Barta bounds for the 6gδ level of Be³⁺ beside an antiproton at R = 15

An electron in ℝ³ has H = −½Δ − 4/r_A + 1/r_B in atomic units, with A and B fixed 15 apart. With ξ = (r_A+r_B)/15 and η = (r_B−r_A)/15, 6gδ is ρ²e^(2iφ)f(ξ)g(η), in cylindrical ρ and φ, where f has one node and g has 2 nodes. We enclose its energy E without any integral.

Bounds are rounded outwards (lower ones down, upper ones up). Gaps come from the printed bounds.

For E = −(2/225)p², 2r_Ar_B(H−E) acts on fg as the sum of
X = −(ξ²−1)∂² − 6ξ∂ + p²(ξ²−1) − 45ξ and Y = −(1−η²)∂² + 6η∂ + p²(1−η²) − 75η.
X's second eigenvalue α and Y's third β grow with p and cancel at 6gδ, so α + β ≥ 0 at some p proves E ≥ −(2/225)p². Barta's inequality, applied between the nodes, keeps them within the ranges of Xf/f and Yg/g for trial functions with the right numbers of nodes. These ratios have poles unless Xf and Yg vanish at the nodes.

From below, take p = 4.248, t = (ξ−1)/(ξ+1) in [0,1), and f = (ξ+1)^(2.297) e^(−4.248ξ)h(t). Then Xf/f has the term (8.496×5.297 − 45)ξ ≥ 0.003312, and the rest is −26.4063 − 9.8702t − [t(1−t)²h″ + (3 − 14.398t − 5.594t²)h′]/h. Put h = (t−0.1971)exp(∫v dt) with v ≈ 0.2171, which makes Xf vanish at 0.1971. That makes the rest
−11.8368 − 0.4151t + 0.8744t² − 0.0471t³,
whose turning and end values are −11.8368 at t = 0, −11.8868 at 0.24 and −11.4247 at 1. Adding the ξ term's 0.003312, α ≥ −11.884.
Put g = (η−0.558)(η−0.849)exp(∫v dη) with v = ℓ + (η−0.558)(η−0.849)(0.344), where ℓ ≈ 6.2148 − 0.6227η has the least degree that makes Yg vanish at 0.558 and 0.849. Then Yg/g = 18.0455 − 75η − 18.0455η² − (1−η²)(39.5693 − 13.4293η + 5.6128η² − 0.7614η³ + 0.1183η⁴) + 6η(6.3778 − 1.1068η + 0.344η²) − (−33.6619 − 21.7308η + 3.4590η² − 1.376η³), the last bracket coming from differentiating the factor (η−0.558)(η−0.849). That is
12.1381 − 1.5732η + 5.8115η² − 9.2278η³ + 5.4945η⁴ − 0.7614η⁵ + 0.1183η⁶,
whose turning and end values are 35.1249 at η = −1, 11.9056 at 0.82 and 11.9999 at 1. So β ≥ 11.905, α + β ≥ 0.021, and E ≥ −(2/225)(4.248)² ≥ −0.16041. Here and below, coefficients are shown rounded, but each step and value uses the exact ones.

From above, take p = 4.18, and f = (ξ+1)^(2.382) e^(−4.18ξ)h(t). Then Xf/f has the term (8.36×5.382 − 45)ξ ≤ −0.00648, and the rest is −27.060 − 10.438t − [t(1−t)²h″ + (3 − 13.956t − 5.764t²)h′]/h. Put h = (t−0.2021)exp(∫v dt) with v ≈ 0.217, which makes Xf vanish at 0.2021. That makes the rest
−12.867 − 0.906t + 0.913t² − 0.047t³,
whose turning and end values are −12.867 at t = 0, −13.098 at 0.52 and −12.908 at 1. Adding the ξ term's −0.00648, α ≤ −12.87.
Put g = (η−0.557)(η−0.849)exp(∫v dη) with v = ℓ + (η−0.557)(η−0.849)(1.726), where ℓ ≈ 6.132 − 0.512η has the least degree that makes Yg vanish at 0.557 and 0.849. Then Yg/g = 17.472 − 75η − 17.472η² − (1−η²)(45.343 − 37.383η + 32.620η² − 10.143η³ + 2.979η⁴) + 6η(6.948 − 2.938η + 1.726η²) − (−37.089 − 16.186η + 6.900η² − 6.904η³)
= 9.218 + 20.260η − 29.280η² − 9.980η³ + 29.641η⁴ − 10.143η⁵ + 2.979η⁶,
whose turning and end values are 12.421 at η = −1, −6.898 at −0.66, 12.695 at 0.36, 11.176 at 0.80 and 12.696 at 1. So β ≤ 12.70, α + β ≤ −0.17, and E ≤ −(2/225)(4.18)² ≤ −0.1553.

At p = 4.248, α's floor −11.884 becomes −22.96 with the node 0.1971 at 0.1871 and −14.48 with the node 0.1971 at 0.2071. At p = 4.248, β's floor 11.905 becomes −0.56 with the node 0.558 at 0.508, −170.34 with the node 0.558 at 0.608, −430.95 with the node 0.849 at 0.799, −63.09 with the node 0.849 at 0.899 and 11.63 without the coefficient 0.344. Without (ξ+1)^(2.297), Xf/f would fall like −19.512ξ and give no bound.

Tuning p, the nodes and the polynomials in the two exponents, of the listed degrees in t and η, gives these bounds on E. It starts from a fit to the finite-difference results below. The slack is how far the floors lie under α and β at the true p.
degrees | lower | upper | gap/(−E) | slack under α, β | time
1, 2 | −0.161 | −0.138 | 14% | 0.02, 0.3 | 90 ms
1, 3 | −0.1602 | −0.1559 | 2.7% | 0.02, 0.04 | 0.1 s
2, 4 | −0.16000 | −0.15938 | 0.39% | 0.002, 0.01 | 0.1 s
2, 5 | −0.15997 | −0.15980 | 0.11% | 0.002, 0.003 | 0.1 s
3, 6 | −0.159956 | −0.159920 | 0.023% | 7×10⁻⁶, 0.002 | 0.1 s
4, 8 | −0.1599513 | −0.1599483 | 0.0019% | <10⁻⁶, 7×10⁻⁵ | 0.2 s
5, 10 | −0.15995118 | −0.15995057 | 0.00038% | <10⁻⁶, 0.0004 | 0.4 s

Finite differences, uncertified, give E ≈ −0.159951 and α = −β ≈ −11.97, with f vanishing at t ≈ 0.198 and g vanishing at η ≈ 0.558 and 0.849.